Bosons at fillings 2/3, 3/2 and 6 of the n = 1 Landau level, with Yukawa repulsion

Spinless bosons on the infinite plane are confined to the n = 1 Landau level, with ν particles per flux quantum. Lengths are in magnetic lengths. The pair potential is v(r) = exp(−0.3r)/r, with transform v̂(k) = 2π/√(k² + 0.09). The level's form factor is F = 1 − (1/2)x, with x = k². We bound ε, the least interaction energy per particle less the uniform mean field, in this projected model.

Bounds are rounded outwards: lower ones and their terms down, and upper ones (the trial states' energies) up. Gaps and percentages come from the printed numbers.

The guiding centres Rⱼ have a structure factor s = ⟨|Σⱼ exp(ik·Rⱼ)|²⟩/N ≥ 0, averaged over angles and without the mean density's peak. Write x = k² and [f] = ∫s f exp(−x/2) dx. A particle has on average aₘ = 2ν − 2(−1)ᵐ + [Lₘ] ≥ 0 partners of relative angular momentum m, with Laguerre's Lₘ(x). The statistics make aₘ = 0 for odd m. With U = (1 − (1/2)x)² v̂/(4π), ε = ε₀ + [U]/2, where ε₀ = −½∫U exp(−x/2) dx = −0.3584, rounded down. Since s ≥ 0, any W ≤ U has [W] ≤ [U]. A certificate is a W whose moment the constraints bound from below. Interval arithmetic proves each inequality for all x > 0.

ν = 2/3.
W = −0.05L₁ + 0.071L₂ + 0.005L₃ = 0.026 − 0.107x + 0.086x²/2 − 0.005x³/6 ≤ U

x | 0.5 | 1 | 2 | 3 | 4 | 7 | 10 | 15
U | 0.3662 | 0.1197 | 0 | 0.0711 | 0.2472 | 1.174 | 2.519 | 5.438
W | −0.0169 | −0.0388 | −0.0227 | 0.0695 | 0.2327 | 1.098 | 2.423 | 5.284

So [W] = 0.232 − 0.052ν + 0.071a₂, and ε ≥ −0.3584 + 0.0986 = −0.2598.

ν = 3/2.
W = −0.049L₁ + 0.064L₂ + 0.003L₃ = 0.018 − 0.088x + 0.073x²/2 − 0.003x³/6 ≤ U

x | 0.5 | 1 | 2 | 2.7 | 4 | 7 | 10 | 15
U | 0.3662 | 0.1197 | 0 | 0.0367 | 0.2472 | 1.174 | 2.519 | 5.438
W | −0.0169 | −0.0340 | −0.0160 | 0.0366 | 0.2180 | 1.019 | 2.288 | 5.223

So [W] = 0.22 − 0.036ν + 0.064a₂, and ε ≥ −0.3584 + 0.0830 = −0.2754.

ν = 6.
W = −0.0201L₁ + 0.0259L₂ − 0.0128L₃ + 0.0017L₅ = −0.0053 − 0.0018x + 0.0045x²/2 − 0.0042x³/6 + 0.0085x⁴/24 − 0.0017x⁵/120 ≤ U

x | 0.5 | 1 | 2.1 | 4 | 7 | 10 | 16.3
U | 0.3662 | 0.1197 | 0.0008 | 0.2472 | 1.174 | 2.519 | 6.314
W | −0.0057 | −0.0052 | 0.0007 | 0.0549 | 0.4645 | 1.627 | 6.232

So [W] = 0.1142 + 0.0106ν + 0.0259a₂, and ε ≥ −0.3584 + 0.0889 = −0.2695.

From above, a condensate with one vortex in each cell of area 2π has ε = νΣU(G²) exp(−G²/2), over nonzero reciprocal vectors. The triangular lattice's first shells, of six each, have G² = 4π/√3 times 1, 3 and 4, where U = 1.274, 10.45 and 16.92. The table sums all shells, unrounded, and its rectangular lattice is the best of 93 shapes tried. Laughlin's 1/p state has aₘ = 0 for m < p, so its energy is at most the largest that the constraints then allow.

State | ν = 2/3 | ν = 3/2 | ν = 6
triangular vortex lattice | 0.137 | 0.307 | 1.227
square vortex lattice | 0.125 | 0.280 | 1.120
rectangular vortex lattice, sides 1 : √7 | 0.035 | 0.079 | 0.315
domains of Laughlin's 1/2 and a vortex lattice | 0.132 (lattice at ν = 3/4) | 0.382 (lattice at ν = 7/4) | –

Optimized lower bounds follow, first from the pair constraints up to a given m, and last with one group of them left out.

Constraints | ν = 2/3 | ν = 3/2 | ν = 6 | Time
s ≥ 0 alone | −0.359 | −0.359 | −0.359 | –
m ≤ 1 | −0.359 | −0.359 | −0.359 | 0.03 s
m ≤ 3 | −0.258 | −0.275 | −0.317 | 0.05 s
m ≤ 5 | −0.258 | −0.272 | −0.269 | 0.05 s
m ≤ 7 | −0.257 | −0.272 | −0.269 | 0.05 s
m ≤ 11 | −0.257 | −0.269 | −0.260 | 0.07 s
m ≤ 15 | −0.257 | −0.269 | −0.259 | 0.1 s
m ≤ 19 | −0.257 | −0.269 | −0.259 | 0.1 s
m ≤ 19 without the statistics' zeros | −0.312 | −0.359 | −0.359 | –
m ≤ 19 without aₘ ≥ 0 | −0.343 | −0.335 | −0.291 | –

With gaps relative to |ε₀|:
At ν = 2/3, −0.257 ≤ ε ≤ 0.035 (81%).
At ν = 3/2, −0.269 ≤ ε ≤ 0.079 (97%).
At ν = 6, −0.259 ≤ ε ≤ 0.315 (160%).

The first amplitudes at the relaxations' optima are uncertified, and 0 means under 0.0005.

m | 0 | 2 | 4 | 6
pseudopotential Vₘ | 0.396 | 0.263 | 0.0963 | 0.0575
ν = 2/3: aₘ with pair constraints | 0.99 | 0 | 8.06 | 1.64
in the best trial state | 2.17 | 1.34 | 3.68 | 4.81
ν = 3/2: aₘ with pair constraints | 4.29 | 0 | 12.75 | 8.80
in the best trial state | 4.88 | 3.02 | 8.27 | 10.82
ν = 6: aₘ with pair constraints | 23.09 | 0 | 34.87 | 41.23
in the best trial state | 19.54 | 12.10 | 33.09 | 43.27